The spin of four strongly repelling electrons on a seven-site cluster with 15 bonds

The seven sites have one orbital each, and the 15 bonds are 1–2–…–7, 1–4, 1–7, 2–4, 2–5, 2–6, 2–7, 3–6, 4–6 and 4–7. The Hamiltonian is H = −t Σ hᵢⱼ + U Σ nᵢ↑nᵢ↓, where hᵢⱼ = Σσ (c†ᵢσ cⱼσ + h.c.) hops along a bond. Here t = 1, so energies are in units of t.

This finite Hubbard model holds four electrons, and E(S) is its lowest energy with total spin S. Which spin does the ground state have at large U, and from which U on can that be proved?

Each U that suffices for the proof is rounded up, as are bounds marked ≤. Ratios come from the printed numbers.

The one-electron levels are −4.54265, −0.77336, 0, 0.47245, 1, 1.64200 and 2.20156. The fully polarized state fills the lowest four, for an energy of −4.8436 at any U. Let T be the hopping, P project on states with no doubly occupied site, and Q = 1 − P. At U = ∞ only PTP is left.

S | multiplets in P | in Q | lowest of T | lowest of PTP
0 | 70 | 126 | −10.6320 | −6.6694
1 | 105 | 105 | −9.8587 | −6.6546
2 | 35 | 0 | −4.8436 | −4.8436

The singlet wins at U = ∞, and since that state feels no repulsion, its energy E* ≈ −6.6694 is an upper bound at every U. For another spin, let γ be the height of PTP above E*, and κ the depth of T below E*, so that Q(H − E*)Q ≥ U − κ. With B = QTP, the Schur complement shows that this spin lies above E* once U > κ + ‖B(PTP − E*)⁻¹B†‖, and more crudely once U > κ + ‖B‖²/γ. For S = 1 the crude value is about 3.1893 + 22.06/0.0148. Keeping all of QHQ gives the exact U at which the spin passes E*. Each value is rounded up and verified (0.05 s in all), and covers every larger U. S = 2 has no states in Q, and stays above E*.

S | κ | γ | ‖B‖² | U that suffices: crude | with the resolvent | with all of QHQ
1 | 3.1893 | 0.0148 | 22.06 | 1494 | 1384 | 1377

So the ground state is a singlet for every U ≥ 1377. The crude test asks for 1.08 times that, and the resolvent for 1.01 times. The singlet's own energy is lower at finite U, and an upper bound found at one U holds for all smaller U. Using it in place of E* extends the proof a step at a time.

from U | E(0) ≤ | first other spin to reach it | proved down to U
1377 | −6.6848 | 1 | 672
672 | −6.7009 | 1 | 437
437 | −6.7178 | 1 | 320
320 | −6.7352 | 1 | 250
250 | −6.7534 | 1 | 203
203 | −6.7725 | 1 | 170
170 | −6.7921 | 1 | 145
145 | −6.8126 | 1 | 126

Together these prove S = 0 for all U ≥ 126, where we stop. Uncertified values of E(S) − E*, for the spins that depend on U, are:

U | S = 0 | S = 1
10 | −1.454 | −1.351
20 | −0.874 | −0.817
50 | −0.394 | −0.362
100 | −0.205 | −0.181
200 | −0.105 | −0.085
500 | −0.042 | −0.026
1000 | −0.021 | −0.006

Other electron numbers N < 7 go the same way.

N | E* | other S | κ | γ | ‖B‖² | U with the resolvent | with all of QHQ
2 | −7.3610 (S = 0) | 1 | −2.0450 | 2.0450 | 0.00 | 0 | 0
3 | −7.3736 (S = 1/2) | 3/2 | −2.0576 | 2.0576 | 0.00 | 0 | 0
5 | −5.2231 (S = 1/2) | 3/2 | 4.1631 | 0.0425 | 22.55 | 520 | 513
5 | the same | 5/2 | −1.3795 | 1.3795 | 0.00 | 0 | 0
6 | −2.9436 (S = 1) | 0 | 7.6884 | 0.1036 | 28.21 | 266 | 257
6 | the same | 2 | 5.4426 | 0.1111 | 20.00 | 167 | 161
6 | the same | 3 | −0.7420 | 0.7420 | 0.00 | 0 | 0